Temple and Schur bounds for V₆ as a sawtooth ring of 3 triangles

All 6 sites are V⁴⁺ (s = 1/2). H = Σ J Sᵢ·Sⱼ over 9 bonds (model values, cm⁻¹):
J = 140 on 3–5
J = 120 on 1–2, 1–3, 1–5, 1–6, 5–6
J = 100 on 4–5
J = 20 on 2–3, 3–4
Bound E(S), the lowest energy of total spin S, and find the ground state's spin.

Bounds are rounded outwards (lower ones down, upper ones up), and the squared elements w and the terms of Schur's sum are rounded up. Errors and differences come from the printed numbers.

With S(…) summing spins, H is H₀ = 120 S(3,6)·S₅ + 120 S₁·S(2,3,5,6) plus V = 20 S₂·S₃ + 20 S₃·S₄ + 20 S₃·S₅ + 100 S₄·S₅. If S(3,6), S(3,5,6), S(2,3,5,6) and S(1,2,3,5,6) have spins a, b, c and d, H₀ has Kambe's levels ε = −60 a(a+1) + 60 b(b+1) − 60 c(c+1) + 60 d(d+1) − 90. Piece by piece,
  10 S(3,4,5)² ≥ 10×(1/2)×(3/2) = 7.5
  20 S₂·S₃ ≥ −20×(1/2)×(1/2 + 1) = −15
  80 S₄·S₅ ≥ −80×(1/2)×(1/2 + 1) = −60
Pairs in several pieces get their full J: 80 + 20 = 100 on 4–5. Subtract the squares' s(s+1) terms, 30×0.75 = 22.5. So V ≥ 7.5 − 15 − 60 − 22.5 = −90.

By Weyl, a sector's nth level is at least its nth ε − 90; ρ is this bound for n = 2. Its first Kambe state has ⟨H⟩ = η ≥ E, where each bond of V adds J × projection factors × the dot product of the groups it joins. V's squared elements w to other states follow from 6j symbols, and only nonzero ones are listed. Temple gives E ≥ η − Σw/(ρ − η) if η < ρ. The Schur complement gives E ≥ L if L < ρ and Σ w/(ε − 90 − L) ≤ η − L.

S = 1, 9 multiplets: (a, b, c, d) = (1, 1/2, 1, 1/2) at ε = −240, (1, 1/2, 0, 1/2) at −120, (0, 1/2, 1, 1/2) at −120, (1, 3/2, 2, 3/2) at −120, …
  η = −240 + 20×(2/3)×(1/4) + 20×(4/9)×(1/4) + 20×(1/2)×(−1) + 100×(−2/9)×(1/4) = −250, and ρ = −210.
  To (1, 1/2, 0, 1/2) at −120: w = (2×20 − 100)²×1/432 < 8.334
  To (0, 1/2, 1, 1/2) at −120: w = (3×20 + 2×20 + 9×20)²×1/432 < 181.5
  To (1, 3/2, 2, 3/2) at −120: w = (20 − 2×100)²×5/108 = 1500
  To (1, 3/2, 1, 1/2) at −60: w = (6×20 + 20 − 2×100)²×1/648 < 5.556
  To (1, 1/2, 1, 3/2) at −60: w = (2×20 − 100)²×1/162 < 22.23
  To (0, 1/2, 0, 1/2) at 0: w = 20²×1/144 < 2.778
  To (0, 1/2, 1, 3/2) at 60: w = 20²×1/54 < 7.408
  To (1, 3/2, 1, 3/2) at 120: w = (20 − 2×100)²×1/324 = 100
  Temple: E ≥ −250 − 1827.806/40 ≥ −295.7.
  Schur: L = −276.2 works, as 8.334/66.2 + 181.5/66.2 + 1500/66.2 + 5.556/126.2 + 22.23/126.2 + 2.778/186.2 + 7.408/246.2 + 100/306.2 ≤ 0.13 + 2.75 + 22.66 + 0.05 + 0.18 + 0.02 + 0.04 + 0.33 = 26.16 ≤ 26.2.

S = 0, 5 multiplets: (a, b, c, d) = (1, 1/2, 1, 1/2) at ε = −240, (1, 1/2, 0, 1/2) at −120, (0, 1/2, 1, 1/2) at −120, (1, 3/2, 1, 1/2) at −60, …
  η = −240 + 20×(2/3)×(1/4) + 20×(4/9)×(−3/4) + 20×(1/2)×(−1) + 100×(−2/9)×(−3/4) = −710/3, between −236.67 and −236.66, and ρ = −210.
  To (1, 1/2, 0, 1/2) at −120: w = (2×20 − 100)²×1/48 = 75
  To (0, 1/2, 1, 1/2) at −120: w = (20 − 2×20 + 3×20)²×1/48 < 33.34
  To (1, 3/2, 1, 1/2) at −60: w = (2×20 − 20 + 2×100)²×1/72 < 672.3
  To (0, 1/2, 0, 1/2) at 0: w = 20²×1/16 = 25
  Temple: E ≥ −236.67 − 805.64/26.66 ≥ −266.9.
  Schur: L = −246.8 works, as 75/36.8 + 33.34/36.8 + 672.3/96.8 + 25/156.8 ≤ 2.04 + 0.91 + 6.95 + 0.16 = 10.06 ≤ 10.13.

Diagonalization certifies −265.496 ≤ E(1) ≤ −265.495. Errors from that upper end, relative to η − E ≈ −250 + 265.495 = 15.495, with Schur and Ritz keeping the lowest Kambe states exactly:
  Weyl: ≥ −330 (416%)
  Temple: ≥ −295.7 (195%)
  1 state: ≥ −276.2 (69%), ≤ −250 (100%)
  4 states: ≥ −266.20 (4.5%), ≤ −264.50 (6.4%)
  6 states: ≥ −265.548 (0.34%), ≤ −265.18 (2.0%)
  8 states: ≥ −265.546 (0.33%), ≤ −265.18 (2.0%)
With the true second level, about −155.13, in place of ρ, Temple's formula would give −250 − 1827.806/94.87 ≈ −269.3, an error of 25%.

For other spins Weyl gives E(2) ≥ −210 from (1, 3/2, 2, 3/2), E(3) ≥ 90 from (1, 3/2, 2, 5/2). So S = 1 is lowest, by between −246.8 + 265.495 = 18.695 and −236.66 + 265.496 = 28.836 cm⁻¹.